Bounds on the addition energy of an open chain of 8 sites in the Hubbard model

The eight sites have one orbital each, and the seven bonds are 1–2–…–8. The Hamiltonian is H = −t Σ hᵢⱼ + U Σ nᵢ↑nᵢ↓, where hᵢⱼ = Σσ (c†ᵢσ cⱼσ + h.c.) hops along a bond. Here t = 1 and U = 3, so energies are in units of t.

E(N) is the lowest energy of this finite lattice model with N electrons and any spin. We bound Δ = E(7) + E(5) − 2E(6).

Bounds are rounded outwards (lower ones down, upper ones up). Differences and percentages come from the printed numbers.

The one-electron levels are ±1.8794, ±1.5321, ±1 and ±0.3473, so six free electrons close a shell below a gap of 0.6527. Site by site, the frontier orbitals are (0.41, 0.41, 0, −0.41, −0.41, 0, 0.41, 0.41) at −1 and (0.46, 0.16, −0.41, −0.30, 0.30, 0.41, −0.16, −0.46) at −0.3473.

energy | N = 5 | N = 6 | N = 7 | second difference
free electrons | −7.8230 | −8.8230 | −9.1703 | 0.6527
least interaction energy | 0 | 0 | 0 | 0
best determinant found (upper bounds) | −5.687 | −5.557 | −5.007 | 0.420
Lanczos vector (upper bounds) | −6.252 | −6.390 | −5.891 | 0.637

The Lanczos vectors have spins 1/2, 0 and 1/2. To prove Δ > 0, lower bounds on E(5) and E(7) must add up to more than 2×(−6.390) = −12.780. For each N we minimize ⟨H⟩ over moments for which ⟨A†B⟩ is a positive semidefinite matrix and ⟨A†(Σnᵢ − N)⟩ = 0, averaging over the symmetry (1↔8, 2↔7, 3↔6, 4↔5), and verify the dual solution in interval arithmetic. For N = 5 and 7 every multiplet has a member with total Sᶻ = ½, so that is fixed too. At odd N, operators that lead to an impossible sector are set to annihilate the state. Rung 0 draws A and B from 1, cᵢσ, nᵢ, nᵢ↑nᵢ↓, cᵢ↑cᵢ↓ and the spins Sᵢ, and each later rung adds a family, all together with adjoints, spin-rotated images and i ↔ j.

rung | added | most moments | seconds | E(5) ≥ | E(6) ≥ | E(7) ≥ | Δ ≥ | Δ ≤
0 | – | 208 | 0.1 | −7.823 | −8.823 | −9.171 | −4.214 | 5.503
1 | nᵢ↓cᵢ↑ on the 8 sites | 296 | 0.2 | −6.809 | −6.991 | −6.507 | −0.536 | 1.839
2 | Sᶻᵢcⱼ↑ + S⁻ᵢcⱼ↓ on the 7 bonds | 557 | 0.6 | −6.404 | −6.573 | −6.162 | 0.214 | 1.003
3 | Sᶻᵢcₖ↑ + S⁻ᵢcₖ↓ on the 6 pairs i, k two bonds apart | 912 | 1.7 | −6.366 | −6.529 | −6.085 | 0.329 | 0.915
4 | nᵢcⱼ↑ on the 7 bonds | 1389 | 4.6 | −6.328 | −6.488 | −6.030 | 0.422 | 0.833
5 | c†ᵢσ cⱼσ′ and cᵢσ cⱼσ′ on the 7 bonds | 1701 | 7.0 | −6.325 | −6.483 | −6.026 | 0.429 | 0.823
6 | c†ⱼ↓cᵢ↑cᵢ↓ on the 7 bonds | 2276 | 14 | −6.301 | −6.446 | −5.971 | 0.508 | 0.749

Rung 2 is the first to prove Δ > 0. By the last, six electrons are favoured over both 5 and 7 for every chemical potential between −6.390 + 6.301 = −0.089 and −5.971 + 6.390 = 0.419. Rung 5 shows that the determinants' 0.420 is too low. The last brackets on the three energies are 0.049, 0.056 and 0.080 wide, which makes that on Δ 0.241 wide, or 38% of the trial states' |Δ|.

Rung 6 gives these bounds when it is told less about the sector.

rung 6 with | E(5) ≥ | E(6) ≥ | E(7) ≥ | Δ ≥ | Δ ≤
no condition on Sᶻ | −6.339 | −6.446 | −6.010 | 0.431 | 0.749
only ⟨Σnᵢ⟩ = N | −6.339 | −6.446 | −6.010 | 0.431 | 0.749

These are some of the last rung's uncertified moments, with the symmetry-averaged trial states' in brackets.

moment | N = 5 | N = 6 | N = 7
⟨n₁⟩ | 0.536 (0.535) | 0.719 (0.718) | 0.894 (0.895)
⟨n₂⟩ | 0.675 (0.684) | 0.801 (0.812) | 0.908 (0.913)
⟨n₃⟩ | 0.652 (0.651) | 0.702 (0.690) | 0.843 (0.840)
⟨n₄⟩ | 0.637 (0.631) | 0.778 (0.780) | 0.855 (0.852)
Σ⟨nᵢ↑nᵢ↓⟩ | 0.302 (0.327) | 0.495 (0.526) | 0.691 (0.732)

Around other electron numbers, rung 6 gives:

N | E(N) ≥ | E(N) ≤ | Δ ≥ | trial Δ | Δ ≤
2 | −3.536 | −3.533 | – | – | –
3 | −4.830 | −4.813 | 0.254 | 0.292 | 0.326
4 | −5.836 | −5.801 | 0.471 | 0.537 | 0.607
5 | −6.301 | −6.252 | 0.222 | 0.313 | 0.411
6 | −6.446 | −6.390 | 0.508 | 0.637 | 0.749
7 | −5.971 | −5.891 | 0.184 | 0.302 | 0.462
8 | −5.152 | −5.090 | 1.238 | 1.398 | 1.522
9 | −2.971 | −2.891 | 0.184 | 0.302 | 0.462
10 | −0.446 | −0.390 | – | – | –